A two-dimensional donor with Rashba coupling, in an in-plane Zeeman field

In effective atomic units, H = ½p² + 1.5(σ_xp_y − σ_yp_x) − 0.25σ_x − 1/r, with Pauli matrices σ. Enclose E, the lowest level with odd parity under x → −x combined with σ_x, in the 2D continuum.

Bounds are rounded outwards (lower ones down, upper ones up). Gaps and percentages come from the printed numbers.

Without the attraction, H₀ has the lowest band ½p² − √((1.5p_y − 0.25)² + (1.5p_x)²). At its minimum the spin lies along the field, and the energy is E₀ = −1.5²/2 − 0.25 = −1.375. Below, a label (m, spin) stands for its normalized projection on the mirror sector, so that m = 0 with ↑ has the spinor (|↑⟩ − |↓⟩)/√2.

Absorbing the coupling into a matrix gauge field costs at most (2.25 + 2.25)/2, so the diamagnetic inequality gives E ≥ −2 − 2.25 − 0.25 = −4.5. Giving 0.285p² to the attraction puts its lowest level in this sector, n = 1/2, at −2/0.57. Then the band of H₀ − 0.285p² starts at −1.5²/0.86 − 0.25 = −493/172. Together, E ≥ −6.376. From above, the trial function e^(−λr) with n, m, spin = 1/2, 0, ↑ has ⟨H⟩ = 0.5λ² − 2λ + 0.25, and λ = 2 gives E ≤ −1.75.

To prove E ≥ ε, show that H − ε has no negative eigenvalue. For a share t of the kinetic energy, write H − ε = [t(p² + λ²)/2 − 1/r] + W. The bracket is diagonal in the Sturmians, which are Coulomb functions with the common exponent λ and ⟨1/r⟩ = 1. Its entries are tλn − 1, with n = radial nodes + |m| + ½, so only the first few are negative. If W ≥ 0, then W ≥ WP(PWP)⁻¹PW for any projector P (Aronszajn), and with P on a few Sturmians that leaves a finite matrix. For one function φ, with w = ⟨s, Wφ⟩ on each Sturmian s, the determinant changes sign, so that one negative eigenvalue is lifted, if ⟨φ, Wφ⟩ + Σw²/(tλn − 1) < 0. Sturmians left out of a table have w = 0.

Take t = 0.43, λ = 3 and ε = −4.26. Then the band of H₀ − 0.215p² starts at −1.5²/1.14 − 0.25 = −169/76. That is at least ε + tλ²/2 = −2.325, so W ≥ 0. For the single Sturmian φ with n, m, spin = 1/2, 0, ↑,
  Wφ = [0.855/r − 0.24 + 1.5(σ_xp_y − σ_yp_x) − 0.25σ_x]φ.
The table has each operator's element between s and φ at λ = 1. By scaling, w is their sum with the weights −0.24/3 = −0.08, 1.5 and −0.25/3 ≈ −0.0833333, plus 0.855 for s = φ.
s (n, m, spin) | overlap | σ_xp_y − σ_yp_x | σ_x | w | tλn − 1 | w²/(tλn − 1)
1/2, 0, ↑ | 1/2 | 0 | −1/2 | 0.85667 | −0.355 | −2.0673
3/2, 0, ↑ | −1/2 | 0 | 1/2 | −0.0016667 | 0.935 | 2.97e-6
3/2, 1, ↓ | 0 | √2/2 | 0 | 1.0607 | 0.935 | 1.2033
The last column and ⟨φ, Wφ⟩ = 0.85667 add up to −0.0073 < 0. That lifts the bracket's only negative entry, so E ≥ −4.26.

A mixture φ = Σ c·s does better, at t = 0.44, λ = 2.5 and ε = −3.75. Then the band of H₀ − 0.22p² starts at −1.5²/1.12 − 0.25 = −253/112. That covers ε + tλ²/2 = −2.375. With ⟨X⟩ for ⟨s, Xφ⟩ at λ = 2.5,
  w = ⟨s, Wφ⟩ = 1.4·n·c + 0.625⟨1⟩ + 1.5⟨σ_xp_y − σ_yp_x⟩ − 0.25⟨σ_x⟩.
s (n, m, spin) | c | ⟨1⟩ | ⟨σ_xp_y − σ_yp_x⟩ | ⟨σ_x⟩ | w | tλn − 1 | w²/(tλn − 1)
1/2, 0, ↑ | 20 | 3.800 | −4.950 | −3.800 | 9.900 | −0.45 | −217.8
3/2, 0, ↑ | 1 | −3.000 | −1.225 | 3.000 | −2.363 | 0.65 | 8.590
3/2, 1, ↑ | 0 | 0 | 0 | −3.8536 | 0.9634 | 0.65 | 1.4
3/2, 1, ↓ | −7 | −3.854 | 14.85 | 0 | 5.166 | 0.65 | 41.06
5/2, 0, ↑ | −1 | −1.400 | 4.950 | 1.400 | 2.700 | 1.75 | 4.166
5/2, 1, ↑ | 0 | 0 | 0 | 1.425 | −0.3563 | 1.75 | 0.073
5/2, 1, ↓ | −1 | 1.4249 | 1.2247 | 0 | −0.7724 | 1.75 | 0.34
7/2, 0, ↑ | 0 | 0.6000 | 1.225 | −0.6000 | 2.363 | 2.85 | 1.959
7/2, 1, ↑ | 0 | 0 | 0 | 0.5657 | −0.1414 | 2.85 | 0.0070
7/2, 1, ↓ | 0 | 0.5657 | −1.732 | 0 | −2.244 | 2.85 | 1.767
Here Σ cw = 157.5 and the last column sums to −158.4. Their total is negative, so E ≥ −3.75.

Now P takes all Sturmians with n ≤ N. The upper bound is Rayleigh–Ritz's in the same shells, with its own λ, and both are checked in interval arithmetic.
N | functions | λ | t | lower | upper | gap/binding | seconds, given λ
1/2 | 1 | 2.8 | 0.47 | −4.22 | −1.7 | 1.1 | 0.009
3/2 | 4 | 2.7 | 0.42 | −3.754 | −3.54 | 0.094 | 0.009
5/2 | 9 | 2.7 | 0.41 | −3.671 | −3.641 | 0.013 | 0.009
9/2 | 25 | 2.7 | 0.41 | −3.65842 | −3.65808 | 1.5e-4 | 0.01
13/2 | 49 | 2.7 | 0.41 | −3.6582852 | −3.6582817 | 1.5e-6 | 0.01
19/2 | 100 | 2.7 | 0.41 | −3.6582838029 | −3.6582837996 | 1.4e-9 | 0.02
The binding energy obeys 2.2832837996 ≤ E₀ − E ≤ 2.2832838029, and relative gaps use its lower end. The earlier lower bounds fall short of the best upper one by 37% (diamagnetic inequality), 119% (shared kinetic energy), 26% (one-function projection) and 4.0% (mixture).

Perturbation theory from −2 adds 0.25 at first order, and −2.25 (|m| = 1) at second order. Its total, −4.000, is below the best lower bound by 15% of the binding energy.

Keeping only the lowest angular momenta, at N = 9/2 and the same λ, with t searched afresh:
max abs(m) | its weight in ψ at N = 19/2 (uncertified) | lower | upper
0 | 0.7024 | −4.17 | −1.7
1 | 0.2968 | −3.65923 | −3.6556
2 | 7.7e-4 | −3.65842 | −3.65808
3 | 1.4e-6 | −3.65842 | −3.65808

The best Ritz function's moments (uncertified), with the first trial's in brackets, are ⟨1/r⟩ ≈ 4.35 (4.00), ⟨r⟩ ≈ 0.444 (0.500), ⟨σ_xp_y − σ_yp_x⟩ ≈ −2.20 (0) and ⟨σ_x⟩ ≈ −0.653 (−1.00).

Other levels, bounded the same way:
sector | level | lower | upper | level − E ≥ | ≤
even mirror parity | 1 | −4.0176 | −4.0172 | −0.3594 | −0.3589

Varying the Zeeman field:
Zeeman field | E₀ | binding at least | at most
0 | −1.125 | 2.7053 | 2.7056
0.125 | −1.25 | 2.4922 | 2.4923
0.25 | −1.375 | 2.2832 | 2.2833
0.5 | −1.625 | 1.8815 | 1.8816
1 | −2.125 | 1.1785 | 1.1786